The size of the ground state of an algebraic well, from energies alone

In the continuum in three dimensions, H = −∇² + V(r) (ħ = 1, mass ½), with V(r) = −200/(1 + r⁴). Without its wavefunction, bound the ground state's kinetic energy ⟨T⟩, ⟨r²⟩, ⟨1/r⟩, the probability P of r < 0.4, and the polarizability α, defined by the second-order shift −½αF² under a potential Fz. Each gap is relative to the middle of its interval.

Bounds are rounded outwards (lower ones down, upper ones up), and the least transition energy Δ is rounded down. Gaps and other percentages come from the printed numbers.

Validated node counts give −178.67015 < E < −178.67014 for the ground state, and put the lowest p level above −160.66915. So every dipole transition costs at least Δ = 18.0009. The Thomas–Reiche–Kuhn sum Σ(Eₙ − E)|⟨n|z|0⟩|² = 1 then gives ⟨r²⟩ ≤ 3/Δ ≤ 0.16666 and ⟨T⟩ ≥ 3Δ/4 ≥ 13.500 (Bertlmann–Martin).

For any f, the ground-state energy E(δ) of H + δf is concave in δ, with slope ⟨f⟩ at 0. So ⟨f⟩ lies between (E(δ) − E)/δ and (E − E(−δ))/δ, which need only lower bounds on E(±δ) and the upper bound on E. A numerical wavefunction was used to choose the size of δ, but any δ gives valid bounds.

For f = T, which changes the mass:
δ | E(δ) above | lower | E(−δ) above | upper | gap
0.1 | −177.3313 | 13.38 | −180.0622 | 13.93 | 4.0%
0.02 | −178.39834 | 13.59 | −178.94408 | 13.70 | 0.81%
0.004 | −178.61562 | 13.630 | −178.72477 | 13.658 | 0.21%

For f = r², H − δf is unbounded below, which gives no upper bound:
δ | E(δ) above | lower
10 | −177.04689 | 0.1623
2 | −178.33942 | 0.16536
0.4 | −178.60375 | 0.16597

For f = 1/r:
δ | E(δ) above | lower | E(−δ) above | upper | gap
0.5 | −177.03143 | 3.277 | −180.34267 | 3.346 | 2.1%
0.1 | −178.33976 | 3.303 | −179.00189 | 3.318 | 0.45%
0.02 | −178.60397 | 3.3085 | −178.73639 | 3.3125 | 0.12%

For P, f is 1 inside r = 0.4 and 0 outside:
δ | E(δ) above | lower | E(−δ) above | upper | gap
2 | −177.5304 | 0.569 | −179.8436 | 0.587 | 3.1%
0.4 | −178.43948 | 0.5766 | −178.90217 | 0.5801 | 0.61%
0.08 | −178.62391 | 0.5778 | −178.71645 | 0.5789 | 0.19%

From ⟨T⟩ ≤ 13.658, Heisenberg's inequality gives ⟨r²⟩ ≥ 2.25/⟨T⟩ ≥ 0.16473, and its Coulomb version gives ⟨1/r⟩ ≤ √⟨T⟩ ≤ 3.6957. The first is exact for a Gaussian and the second for an exponential. At the uncertified true values, ⟨T⟩ ≈ 13.643, ⟨r²⟩ ≈ 0.16616 and ⟨1/r⟩ ≈ 3.3106, these two inequalities miss by 0.75% and 12%, while the sum rule misses ⟨r²⟩ by 0.30% and ⟨T⟩ by 1.0%.

Altogether 0.16597 ≤ ⟨r²⟩ ≤ 0.16666. Since α = 2Σ|⟨n|z|0⟩|²/(Eₙ − E), Cauchy–Schwarz with the sum rule gives α ≥ ⟨r²⟩²/4.5 ≥ 0.006121 (Kirkwood), and replacing each denominator by Δ gives α ≤ 2⟨r²⟩/(3Δ) ≤ 0.006173.

The same steps for other parameters, each with its own small δ:
- V = −4/(1 + r⁴) has Δ = 0.48936 and 0.3670 ≤ ⟨T⟩ ≤ 1.052, so 2.138 ≤ ⟨r²⟩ ≤ 6.131, which miss the uncertified 2.6965 by 21% and 127%. Concavity gives ⟨r²⟩ ≥ 2.681, so 1.59 ≤ α ≤ 8.36.
- V = −15/(1 + r⁴) has Δ = 5.0484 and 3.786 ≤ ⟨T⟩ ≤ 3.891, so 0.5782 ≤ ⟨r²⟩ ≤ 0.5943, which miss the uncertified 0.58663 by 1.4% and 1.3%. Concavity gives ⟨r²⟩ ≥ 0.5852, so 0.0761 ≤ α ≤ 0.0785.
- V = −50/(1 + r⁴) has Δ = 10.08 and 7.560 ≤ ⟨T⟩ ≤ 7.588, so 0.2965 ≤ ⟨r²⟩ ≤ 0.2977, which miss the uncertified 0.29744 by 0.32% and 0.087%. Concavity gives ⟨r²⟩ ≥ 0.2972, so 0.0196 ≤ α ≤ 0.0197.